Moment hierarchy for a compass-type model on the Shastry–Sutherland lattice, K = (1, 1, 1)

Spins 1/2 with Pauli matrices σ = (X, Y, Z) sit on the infinite Shastry–Sutherland lattice (a square lattice with orthogonal diagonal dimers, equivalent to the tiling 3².4.3.4). Its 2D cell has four sites (A1 to A4), and A2(−1,0) is A2 shifted by (−1,0) cells. Each cell's ten bonds form three symmetry classes:
class 1, K₁ = 1: x-bonds A1–A2, A3–A4; y-bonds A1–A2(−1,0), A3–A4(−1,0) (making chains)
class 2, K₂ = 1: z-bonds A1–A3, A1–A3(0,1), A2–A4, A2–A4(0,1) (making chains)
class 3, K₃ = 1: z-bonds A1–A4(−1,1), A2–A3 (making dimers)
H = Σ K σᵞᵢσᵞⱼ counts each bond once. Here γ is the bond's own axis. Bound the ground-state energy per site, e.

Bounds and proved ranges are rounded outwards (lower ends down, upper ends up). Gaps and percentages come from the printed numbers.

Let k₁, k₂, k₃ be the means of ⟨σᵞσᵞ⟩ over each class. Then e = k₁ + k₂ + 0.5 k₃. A symmetry that permutes the bonds' axes permutes X, Y and Z with them, by a rotation that includes time reversal if the permutation is odd. A site's half of its bonds splits by axis into anticommuting sums, with norms (0.5, 0.5, 1.5) at A1. Their squares add, so e ≥ −√(0.5² + 0.5² + 1.5²) ≥ −1.6584.

Any state bounds e from above. These repeat a unit along the given cell vectors, perhaps with commuting or disjoint gates on top, so that interval arithmetic can evaluate them on the infinite lattice.
optimized unit | repeated by | e ≤
four unentangled spins | (1,0) (0,1) | −1.5 + 10⁻⁶
four spins with 10 commuting gates exp(−iθSᶻSᶻ), one a bond, in local axes | (1,0) (0,1) | −1.5821
one 16-site cluster | (2,0) (0,2) | −1.5624
one 16-site cluster joined by three 4-site gates | (2,0) (0,2) | −1.5832

The matrix ⟨P†Q⟩ over any list of operators is positive semidefinite in every state. A ground state averaged over symmetries keeps its energy, so entries can be equated under translations and 4 point operations, and many vanish or coincide by spin symmetries and time reversal. Optimizing over the remaining entries, or moments, is a semidefinite program, whose dual certificate is verified in interval arithmetic. The list is centred on A1, with 1 included, and reach is the sum of an operator's sites' distances from the centre, in bonds. For example, with A1, A2, A2(−1,0), A3 as sites 0 to 3, the matrix's real part includes
P \ Q | X₀ | X₁ | iY₀Z₃ | iZ₀Y₂
X₀ | 1 | k₁ | −k₂ | k₁
X₁ | k₁ | 1 | 0 | 0
iY₀Z₃ | −k₂ | 0 | 1 | 0
iZ₀Y₂ | k₁ | 0 | 0 | 1

rung | operators added (how many) | moments | e ≥ | relative gap to −1.5832 | uncertified k₁, k₂, k₃ | seconds
1 | X, Y, Z to reach 1 (18); H's own bond strings to reach 1 (5) | 14 | −1.6584 | 4.7% | −0.30, −0.90, −0.90 | <0.1
2 | X, Y, Z to reach 3 (99); H's own bond strings to reach 4 (31) | 200 | −1.6584 | 4.7% | −0.30, −0.90, −0.90 | <0.1
3 | other Pauli strings on bonds to reach 2 (64) | 303 | −1.6018 | 1.2% | −0.20, −0.93, −0.93 | 0.1
4 | products of spins two steps apart to reach 2 (162) | 822 | −1.5918 | 0.54% | −0.19, −0.93, −0.93 | 0.4
5 | three-spin products to reach 2 (270) | 1313 | −1.5871 | 0.25% | −0.18, −0.94, −0.94 | 1
6 | H's own bond strings to reach 6 (66); other Pauli strings on bonds to reach 5 (432); products of spins two steps apart to reach 4 (639); three-spin products to reach 3 (675) | 6867 | −1.5842 | 0.063% | −0.17, −0.94, −0.94 | 90
Three-spin products live on connected triples.

Starting from rung 5's −1.5871, each group of operators is either dropped or extended by one shell, and the extensions' gains were used to choose rung 6:
operators | e ≥ if dropped | next reach (how many) | moments | e ≥ if extended
X, Y, Z | −1.5873 | 4 (162) | 2072 | −1.5871
H's own bond strings | −1.5890 | 5 (54) | 1701 | −1.5859
other Pauli strings on bonds | −1.5878 | 3 (176) | 1547 | −1.5863
products of spins two steps apart | −1.5882 | 3 (324) | 1898 | −1.5861
three-spin products | −1.5918 | 3 (675) | 2311 | −1.5851
Dropping three-spin products costs most, 0.0047 or 121% of that rung's gap. Of the extensions that were run, that of three-spin products gains most, 0.002 or 51% of that rung's gap. Adding other Pauli strings on bonds gained 0.0566 at first, but only 0.0007 of that is lost by dropping them now.

Rung 6 raises the −1.6584 found by hand to −1.5842, with a separate certificate that isn't printed. So −1.5842 ≤ e ≤ −1.5832. Diagonalizing 16 sites with periods (2,0) (0,2) gives an uncertified −1.5840. Minimizing and maximizing a mean under rung 5 and e ≤ −1.5832 bounds it too.
symmetry-averaged mean | rung 6, uncertified | best trial state | proved range
k₁ | −0.170 | −0.166 | −0.221 to −0.141
k₂ | −0.943 | −0.945 | −0.962 to −0.907
k₃ | −0.943 | −0.945 | −0.962 to −0.907

At other values of K₃, rung 5 and a state with commuting gates, its repeating unit and angles chosen afresh for each row, give these bounds, beside the rung's uncertified means:
K₃ | e ≥ | e ≤ | relative gap | k₁ | k₂ | k₃
0.25 | −1.2451 | −1.2333 | 0.96% | −0.26 | −0.88 | −0.87
0.5 | −1.3563 | −1.3480 | 0.62% | −0.22 | −0.91 | −0.90
0.75 | −1.4707 | −1.4644 | 0.43% | −0.20 | −0.92 | −0.92
1.25 | −1.7050 | −1.7010 | 0.24% | −0.17 | −0.95 | −0.95
1.5 | −1.8240 | −1.8207 | 0.18% | −0.15 | −0.95 | −0.96
2 | −2.0643 | −2.0620 | 0.11% | −0.13 | −0.97 | −0.97